Certified correlations of the spin-(½, 1) Heisenberg two-leg ladder

Each cell n ∈ ℤ has spins aₙ and bₙ of lengths ½ and 1 (ħ = 1), and

H = Σₙ [aₙ·aₙ₊₁ + bₙ·bₙ₊₁ + 0.5 aₙ·bₙ].

Bound the mean of O = bₙ·aₙ₊₁, averaged over n, in every ground state, and then other correlations.

Bounds, including those on probabilities, are rounded outwards (lower ones down, upper ones up). Widths and probabilities come from the printed bounds.

The spectrum of O runs from −1 to 0.5. A matrix-product state of bond dimension χ = 48 has energy at most U = −2.0086 per cell. A ground state of H is a trial state for H + tΣₙO, so if that operator's energy is at least L(t), then t⟨O⟩ ≥ L(t) − U.

For t = 0.5, that operator is the sum of the translates of

K = 0.5 a₂·a₃ + 0.5 a₃·a₄ + 0.5 b₁·b₂ + 0.5 b₂·b₃ + 0.26 a₂·b₂ + 0.24 a₃·b₃ + 0.12 b₁·a₂ + 0.32 b₂·a₃ + 0.06 b₃·a₄.

The lowest sectors of K begin at −2.021 for total spin ½, −2.026 for 3/2 and −1.311 for 5/2. So ⟨O⟩ ≥ (−2.026 + 2.0086)/0.5 ≥ −0.035.

Averaged over translations, any state's density matrix on the consecutive sites a₁, b₁, a₂, b₂, a₃, b₃, a₄, b₄, a₅ (written a₁…a₅) has equal marginals on its first and last seven spins. Minimizing the energy over all such matrices, at round values of t picked with hindsight from the optimization below, gives:

t | L(t) | ⟨O⟩
−10 | −6.964 | ≤ 0.496
−5 | −4.479 | ≤ 0.495
−2 | −3.009 | ≤ 0.501
0.2 | −2.0198 | ≥ −0.056
0.5 | −1.970 | ≥ 0.077
1 | −2.171 | ≥ −0.163

With t optimized for each side, and shown rounded, the interval closes as follows. Each row rests on separate certificates, which are not printed. At infinite t, H drops out, which leaves a bound on O alone, such as an end of its spectrum. Widths are fractions of the operator's spectral range.

best cluster tried of each length, by L(0) | L(0) | best t (lower, upper) | ⟨O⟩ | width | time
a₁…b₂ | −2.819 | 1.636, −∞ | −0.736 to 0.5 | 82% | 0.08 s
b₁…b₃ | −2.328 | 0.9333, −∞ | −0.337 to 0.5 | 56% | 0.1 s
b₁…a₄ | −2.136 | 0.50, −38 | −0.020 to 0.5 | 35% | 0.2 s
a₁…a₄ | −2.129 | 0.488, −38 | −0.002 to 0.5 | 33% | 0.2 s
a₁…b₄ | −2.129 | 0.488, −38 | −0.002 to 0.5 | 33% | 0.8 s
a₁…a₅ | −2.090 | 0.43, −4.6 | 0.085 to 0.494 | 27% | 4 s

Without any U, a₁…a₅ allows −1 to 0.5; with U = −1.49999 (χ = 1), −0.671 to 0.5; with U = −1.824 (χ = 2), −0.255 to 0.5; with U = −1.963 (χ = 4), −0.013 to 0.5; with U = −1.99 (χ = 8), 0.043 to 0.498.

The same method bounds other means. The last two columns, from the density matrix that gives L(0) and from the trial state, are uncertified.

operator | spectral range | proved on a₁…a₅ | width | at L(0) | trial state
aₙ·aₙ₊₁ | 1 | −0.466 to −0.321 | 15% | −0.427 | −0.401
bₙ·bₙ₊₁ | 3 | −1.498 to −1.292 | 6.9% | −1.425 | −1.346
aₙ·bₙ | 1.5 | −0.766 to −0.090 | 45% | −0.476 | −0.523
bₙ·aₙ₊₁ | 1.5 | 0.085 to 0.494 | 27% | 0.386 | 0.399
bₙ·aₙ₊₂ | 1.5 | −0.605 to −0.061 | 36% | −0.392 | −0.350
aₙ·aₙ₊₂ | 1 | 0.061 to 0.25 | 19% | 0.216 | 0.191
bₙ·bₙ₊₂ | 3 | 0.639 to 1 | 12% | 0.962 | 0.786
bₙ·aₙ₊₃ | 1.5 | 0.021 to 0.494 | 32% | 0.375 | 0.289
aₙ·aₙ₊₃ | 1 | −0.452 to −0.013 | 44% | −0.227 | −0.157

These averages over n have consequences. The spins aₙ and aₙ₊₁ are entangled for at least some n, as −0.321 < −0.25, the limit for separable states, and form a singlet with mean probability 57.1 to 71.6%. The spins bₙ and bₙ₊₁ are entangled for at least some n, as −1.292 < −1. The spins aₙ and bₙ add up to ½ with mean probability 39.3 to 84.4%.